Blume–Capel model on the lattice of A15 chains, with J₁, J₂, h and D

The infinite lattice of A15 chains has sites (0,2,−1), (2,−1,0), (2,1,0), (0,2,1), (−1,0,2), (1,0,2), repeated with periods (4,0,0), (0,4,0) and (0,0,4), with metric R² = x² + y² + z². Each site has a spin S = 0 or ±1, and H = Σ J SᵢSⱼ + Σ D Sᵢ² − Σ h Sᵢ, counting each pair once, with couplings labelled by symmetry class.

class | R² | example | pairs per site
1 | 4 | (2,−1,0) to (2,1,0) | 1
2 | 6 | (2,1,0) to (0,2,1) | 4

Bound the ground-state energy per site, E₀, for (J₁, J₂, h, D) = (3, 1, 13, 2), (3, 1, 5, 3) and (3, 1, 9, 1).

With spatial averages M = ⟨S⟩, Q = ⟨S²⟩ and C = ⟨SᵢSⱼ⟩, the energy per site is E = J₁C₁ + 4J₂C₂ − hM + DQ. An inequality that holds in every state of a small cluster can be averaged over all the cluster's symmetry images. That makes it a linear constraint on these moments in any configuration, periodic or not. Below, a, b, c, … are the values on a cluster's sites, in order, and brackets give the classes of their pairs. Each step adds a constraint that the last optimum violates, and minimizes E again. The steps were picked from a wider search, with the final certificate known.

For (3, 1, 13, 2), E = −13M + 2Q + 3C₁ + 4C₂. Term by term, E ≥ −20 at the moments (M, Q, C₁, C₂) = (1, 0, −1, −1).
On the site a (2,1,0), the integer N = a has ⟨N⟩ = M and ⟨N²⟩ = Q, so N(N−1) ≥ 0 gives L₁ = −M + Q ≥ 0. It was −1 at the last optimum; now linear programming gives E ≥ −18 at (1, 1, −1, −1).
On (2,−1,0), (2,1,0) [in class 1], (a+b−1)(a+b−2) ≥ 0 gives L₂ = 1 − 3M + Q + C₁ ≥ 0. It was −2; now E ≥ −12 at (1, 1, 1, −1).
On (2,1,0), (0,2,1) [in class 2], (a+b)(a+b−1) ≥ 0 gives L₃ = −M + Q + C₂ ≥ 0. It was −1; now E ≥ −8 at (1, 1, 1, 0).
On the sites of L₃, −a − b + ab ≥ −1 in all 3² states, so L₄ = 1 − 2M + C₂ ≥ 0. It was −1; now E ≥ −27/4 at (1/4, 3/4, −1, −1/2).
On the sites of L₂, −a − b + ab ≥ −1 in all 3² states, so L₅ = 1 − 2M + C₁ ≥ 0. It was −1/2; now E ≥ −11/2 at (1/2, 1/2, 0, 0).
On the equilateral triangle a (2,1,0), b (0,2,1), c (1,0,2) [all pairs in class 2], (a+b+c−1)(a+b+c−2) ≥ 0 gives L₆ = 2 − 9M + 3Q + 6C₂ ≥ 0. It was −1; now E ≥ −5 at (2/3, 2/3, 1/3, 1/3).
On the tetrahedron a (2,−1,0), b (2,1,0), c (1,0,2), d (3,0,2) [ab, cd in class 1; ac, ad, bc, bd in 2], N = a+b+c+d has ⟨N⟩ = 4M and ⟨N²⟩ = 4Q + 4C₁ + 8C₂, so (N−2)(N−3) ≥ 0 gives L₇ = 3 − 10M + 2Q + 2C₁ + 4C₂ ≥ 0. It was −1/3; now E ≥ −19/4 at (3/4, 3/4, 1/2, 1/2).
The certificate is E + 19/4 = (1/2)L₁ + L₄ + (3/2)L₅ + (3/4)L₇, in which no term is negative. From above, a search of periodic cells suggests S = 0 at (−1,0,−2), (2,−1,0), (0,2,1), (5,0,2), (0,−2,3), (2,1,4); otherwise S = +1, with periods (4,4,4), (4,−4,4), (−4,4,4) (24-site cell). Per cell SᵢSⱼ sums to 12 over 24 and 48 over 96 pairs, which matches the optimum, so E₀ = −19/4.
Relative to the ordering energy (a uniformly random configuration’s energy minus this one’s), 4/3 + 19/4 = 73/12, the gap went 251%, 218%, 119%, 53%, 33%, 12%, 4.1%, 0, and dropping one constraint reopens it to 4.1% (L₄), 4.1% (L₅) or 4.1% (L₇). Dropping just L₁ costs nothing. For general couplings the multipliers are (h + D − 2J₁ − 8J₂)/2 on L₁, h − 2J₁ − 4J₂ − D on L₄, (h − 8J₂ − D)/2 on L₅ and (2J₁ + 8J₂ − h + D)/4 on L₇. Varying J₂ alone, the proof holds for 5/8 ≤ J₂ ≤ 9/8. Below 5/8 the structure is beaten by S = +1 everywhere, with moments (1, 1, 1, 1). Above 9/8 it is beaten by S = −1 at (1,0,−2), (−2,−1,0), (2,5,0), (0,2,1), (3,0,2), (0,−2,3); otherwise S = +1, with periods (4,4,4), (4,−4,4), (−4,4,4) (24-site cell), with moments (1/2, 1, 0, 0).

For (3, 1, 5, 3), E = −5M + 3Q + 3C₁ + 4C₂. With L₁ to L₇, E ≥ −11/3 at (−1/12, 3/4, −1, −5/6).
On the sites of L₂, (a+b)(a+b−1) ≥ 0 gives L₈ = −M + Q + C₁ ≥ 0. It was −1/6, but (−1/6, 5/6, −1, −1) still reaches −11/3.
On (2,−1,0), (2,1,0), (1,0,2) [ab in 1; ac, bc in 2], (a+b+c)(a+b+c−1) ≥ 0 gives L₉ = −3M + 3Q + 2C₁ + 4C₂ ≥ 0. It was −3; now E ≥ −1 at (1/3, 2/3, −1/3, −1/12).
On the sites of L₇, N = a+b+c+d has ⟨N⟩ = 4M and ⟨N²⟩ = 4Q + 4C₁ + 8C₂, so N(N−1) ≥ 0 gives L₁₀ = −M + Q + C₁ + 2C₂ ≥ 0. It was −1/6; now E ≥ −3/4 at (3/8, 11/24, −1/12, 0).
On the sites of L₇, N = a+b+c+d has ⟨N⟩ = 4M and ⟨N²⟩ = 4Q + 4C₁ + 8C₂, so (N−1)(N−2) ≥ 0 gives L₁₁ = 1 − 6M + 2Q + 2C₁ + 4C₂ ≥ 0. It was −1/2; now E ≥ −1/2 at (1/4, 1/4, 0, 0).
The certificate is E + 1/2 = L₈ + L₁₀ + (1/2)L₁₁. Take S = −1 at (3,0,2), (0,2,3); S = +1 at (2,−1,0), (0,2,1), (4,2,1), (1,0,2), (5,0,2), (1,4,2), (2,1,4), (0,2,5); otherwise S = 0, with periods (4,4,4), (4,−4,4), (−4,4,4) (24-site cell). Per cell SᵢSⱼ sums to −4 over 24 and 0 over 96 pairs, and the moments are (1/4, 5/12, −1/6, 0), so E₀ = −1/2.
Relative to the ordering energy, 2 + 1/2 = 5/2, the gap went 127%, 127%, 20%, 10%, 0, and dropping one constraint reopens it to 20% (L₈), 20% (L₁₀) or 10% (L₁₁). The simpler choice of S = +1 where y + z ≡ 1 mod 4; otherwise S = 0 (6-site cell) has moments (1/3, 1/3, 0, 1/12), so the certificate's nonzero term is L₁₀ = 1/6, and it lies 1/6 above the lower bound.

For (3, 1, 9, 1), E = −9M + Q + 3C₁ + 4C₂. With L₁ to L₁₁, E ≥ −7/2 at (1/2, 1, 0, 0).
The certificate is E + 7/2 = (2/3)L₄ + (4/3)L₅ + (5/6)L₁₁ + (2/3)(1 − Q). Take S = −1 at (1,0,−2), (−2,−1,0), (2,5,0), (0,2,1), (3,0,2), (0,−2,3); otherwise S = +1, with periods (4,4,4), (4,−4,4), (−4,4,4) (24-site cell). Per cell SᵢSⱼ sums to 0 over 24 and 0 over 96 pairs, which matches the optimum, so E₀ = −7/2.
Relative to the ordering energy, 2/3 + 7/2 = 25/6, dropping one constraint reopens the gap to 12% (L₅) or 9.0% (L₁₁). Dropping just L₄ costs nothing. For general couplings the multipliers are (2h − 4J₁ − 4J₂)/3 on L₄, (J₁ − 8J₂ + h)/3 on L₅, (2J₁ + 8J₂ − h)/6 on L₁₁ and (2J₁ + 8J₂ − h − 3D)/3 on (1 − Q). Varying D alone, the proof holds for D ≤ 5/3.

The searches whose results were kept took 0.3 s.